Temple and Lehmann bounds for a harmonic trap with a Gaussian plug in the s wave

In the continuum in three dimensions, H = −½∇² + V(r) (ħ = 1, unit mass), with V(r) = r²/2 + 5e^(−0.5r²). Bound the lowest level E with ℓ = 0, using N-term polynomials in r times r e^(−r) or in r² times r e^(−0.25r²) as reduced radial functions. Errors are relative to the kinetic energy.

Bounds are rounded outwards (lower ones down, upper ones up), and Temple's parameter ρ is rounded down. Errors and the gap come from the printed numbers.

Temple's bound, E ≥ ⟨H⟩ − σ²/(ρ − ⟨H⟩) with σ² = ⟨H²⟩ − ⟨H⟩², follows from (H − E)(H − ρ) ≥ 0. It needs a ρ above ⟨H⟩ and no higher than the rest of this sector's spectrum. Interval arithmetic shows V ≥ 1.546 + 0.272322r². That harmonic potential, a constant plus ½[b²r²] with b = 0.738, adds ½[b(4n + 3)] to that constant for n nodes. It therefore has its second level at 1.546 + ½[0.738·7] ≈ 4.1290, so take ρ = 4.129. For reference, node counting gives 3.461120 < E < 3.461121, with a kinetic energy near 0.430. The tables give the N-term Ritz upper bound, that state's variance and Temple bound, and Lehmann's lower bound. Brackets give errors from the middle of the node count's interval.

For u = r e^(−r), Hu/u = 1/r − 0.5 + 0.5r² + 5e^(−0.5r²). ⟨1/r⟩ = 1, ⟨r²⟩ = 3 and ⟨e^(−0.5r²)⟩ ≈ 0.4273846, so ⟨H⟩ ≈ 4.13692. The square is 1/r² − 1/r + 0.25 + r − 0.5r² + 0.25r⁴ + 10e^(−0.5r²)/r − 5e^(−0.5r²) + 5r²e^(−0.5r²) + 25e^(−r²), so ⟨H²⟩ ≈ 2.000 − 1.000 + 0.250 + 1.500 − 1.500 + 5.625 + 6.290 − 2.137 + 2.378 + 6.840 ≈ 20.246 and σ² ≈ 3.132. As ⟨H⟩ isn't below ρ, there is no lower bound yet.
With u normalized and ru added, the matrices of 1, H and H² are S ≈ [[1, 1.5], [1.5, 3]], H ≈ [[4.13692, 6.01662], [6.01662, 14.1275]] and G ≈ [[20.2465, 28.8888], [28.8888, 91.9246]]. From the unrounded entries, Ritz's equation is λ² − 11.317945λ + 29.659822 ≈ 0. Lehmann's bound, the best Temple bound in the span, is the root below ρ of det(G − ρH − λ(H − ρS)), here λ² + 411.855λ − 5140.72 ≈ 0.
N | Ritz | its σ² | its Temple bound | Lehmann
1 | 4.137 (157%) | 3.13 | none | none
2 | 4.1214 (154%) | 3.26 | −425 (99600%) | −424 (99400%)
3 | 3.717 (60%) | 2.42 | −2.16 (1310%) | −0.15 (840%)
4 | 3.630 (39%) | 2.01 | −0.40 (898%) | 1.56 (442%)
6 | 3.549 (20%) | 1.47 | 1.01 (570%) | 2.477 (229%)
8 | 3.496 (8.1%) | 0.959 | 1.98 (344%) | 3.060 (93%)
At N = 8 (2.3 s), the Ritz state's innermost 1% of probability carries 80% of σ², and its outermost 1% carries 8%.

For u = r e^(−0.25r²), Hu/u = 0.75 + 0.375r² + 5e^(−0.5r²). ⟨r²⟩ = 3 and ⟨e^(−0.5r²)⟩ = √2/4 ≈ 0.3535534, so ⟨H⟩ ≈ 3.642767. The square is 0.5625 + 0.5625r² + 0.140625r⁴ + 7.5e^(−0.5r²) + 3.75r²e^(−0.5r²) + 25e^(−r²), so ⟨H²⟩ ≈ 0.56250 + 1.68750 + 2.10938 + 2.65165 + 1.98874 + 4.81125 ≈ 13.81102 and σ² ≈ 0.5413. Temple subtracts 0.5413/0.4862 ≈ 1.113.
Adding r²u gives S ≈ [[1, 3], [3, 15]], H ≈ [[3.64277, 10.5267], [10.5267, 63.2541]] and G ≈ [[13.811, 38.2495], [38.2495, 293.103]]. From the unrounded entries, Ritz's equation is λ² − 9.12262λ + 19.9349 ≈ 0. Lehmann's is λ² − 8.90955λ + 16.2018 ≈ 0.
N | Ritz | its σ² | its Temple bound | Lehmann
1 | 3.643 (42%) | 0.541 | 2.529 (217%) | 2.529 (217%)
2 | 3.6283 (39%) | 0.5547 | 2.520 (219%) | 2.546 (213%)
3 | 3.513 (12%) | 0.2644 | 3.083 (88%) | 3.146 (73%)
4 | 3.4689 (1.8%) | 0.0619 | 3.375 (20%) | 3.395 (15%)
6 | 3.4627 (0.37%) | 0.0126 | 3.443 (4.2%) | 3.445 (3.7%)
8 | 3.46170 (0.13%) | 0.00684 | 3.4514 (2.3%) | 3.4528 (1.9%)
At N = 8 (0.3 s), the Ritz state's innermost 1% of probability carries 14% of σ², and its outermost 1% carries 52%. The node count's ρ = 5.13 would take Lehmann's bound to 3.4582 (0.68%).

With ρ = 4.129, the tables give at best 3.4528 ≤ E ≤ 3.46170, a gap of 2.1%.